Inner projections for two charged anyons with statistics parameter 1/5 in a trap

Two anyons in a plane gain the phase exp(iπα), α = 1/5, on exchange, and their wavefunction vanishes at contact. They have H = ½(p₁² + p₂² + r₁² + r₂²) + V in oscillator units, with V = 0.5/r at distance r. E is the lowest level with relative angular momentum α and an unexcited centre of mass.

Bounds are rounded outwards (lower ones down, upper ones up). Gaps come from the printed numbers.

Write the state as f(r) times the free r^(1/5) exp(−r²/4). On f, H = 11/5 + K + V, and means ⟨…⟩ have the weight r^(7/5) exp(−r²/2). Here Krᵏ = k rᵏ − k(k + 2/5) rᵏ⁻², so Kr = −(7/5)/r + r and Kr² = −24/5 + 2r². Its levels are 0, 2, 4, … ⟨Krᵏ⟩ = 0 and ⟨r⟩ = μ = √2 Γ(17/10)/Γ(6/5) ≈ 1.399535 give ⟨r⁻¹⟩ = (5/7)μ, ⟨r²⟩ = 12/5, ⟨r³⟩ = (17/5)μ, ⟨r⁴⟩ = 264/25 and ⟨r⁵⟩ = (459/25)μ.

Schwarz's inequality gives V ≥ |g⟩⟨g|/⟨g²/V⟩ for any g. Choosing g = (K − ε)f makes this weaker repulsion solvable: it lifts as many of K's levels above ε as the quadratic form G = ⟨fg⟩ + ⟨g²/V⟩ has negative directions. Try f = 1 + (5/14)r, with Kf = −(1/2)/r + (5/14)r and 1/V = r/0.5:
⟨f²⟩ = ⟨1 + (5/7)r + (25/196)r²⟩ = 1 + (5/7)μ + 15/49 = 64/49 + (5/7)μ
⟨f Kf⟩ = ⟨−(1/2)/r − 5/28 + (5/14)r + (25/196)r²⟩ = −(5/14)μ − 5/28 + (5/14)μ + 15/49 = 25/196
⟨rf²⟩ = ⟨r + (5/7)r² + (25/196)r³⟩ = μ + 12/7 + (85/196)μ = 12/7 + (281/196)μ
⟨rf Kf⟩ = ⟨−1/2 − (5/28)r + (5/14)r² + (25/196)r³⟩ = −1/2 − (5/28)μ + 6/7 + (85/196)μ = 5/14 + (25/98)μ
⟨r(Kf)²⟩ = ⟨(1/4)/r − (5/14)r + (25/196)r³⟩ = (5/28)μ − (5/14)μ + (85/196)μ = (25/98)μ.
So G ≈ 0.84160 − 5.1625ε + 7.4415ε², negative from 0.262 to 0.432. Hence E − 11/5 ≥ 0.431. This f has the exact cusp, so (K + V)f = 5/28 + (5/14)r, with mean 0.46569 and variance 0.00714. Temple's bound with the free level 2 is 0.461.

At ε = 0.461, one level must be lifted:
f = 1 + 0.31r − 0.022r²
g = −0.434/r − 0.3554 + 0.16709r − 0.033858r²
⟨fg⟩ ≈ ⟨−0.434/r − 0.48994 + 0.066464r + 0.0257587r² − 0.014172r³ + 0.000744876r⁴⟩ ≈ −0.82853
⟨g²/V⟩ ≈ ⟨0.376712/r + 0.616974 − 0.0374499r − 0.178758r² + 0.103971r³ − 0.0226293r⁴ + 0.00229273r⁵⟩ ≈ 0.82681.
G ≈ −0.00172 < 0, so E − 11/5 ≥ 0.461. Bazley's projection on 1, 2, 4, 8 and 16 of K's eigenfunctions gives 0.357, 0.402, 0.428, 0.442 and 0.450.

Building f from the first n of 1, r, r², …, with Rayleigh–Ritz in the same, encloses E − 11/5. Gaps are relative to V's shift of this level, about 0.462.
n | lower | upper | gap | time
2 | 0.4572 | 0.4628 | 1.2% | 7 ms
3 | 0.46190 | 0.46231 | 0.089% | 8 ms
4 | 0.462248 | 0.462284 | 0.0078% | 10 ms
6 | 0.46228158 | 0.46228191 | 7.1×10⁻⁵% | 20 ms
8 | 0.4622818993 | 0.4622819028 | 7.6×10⁻⁷% | 30 ms
So 2.6622818993 ≤ E ≤ 2.6622819028.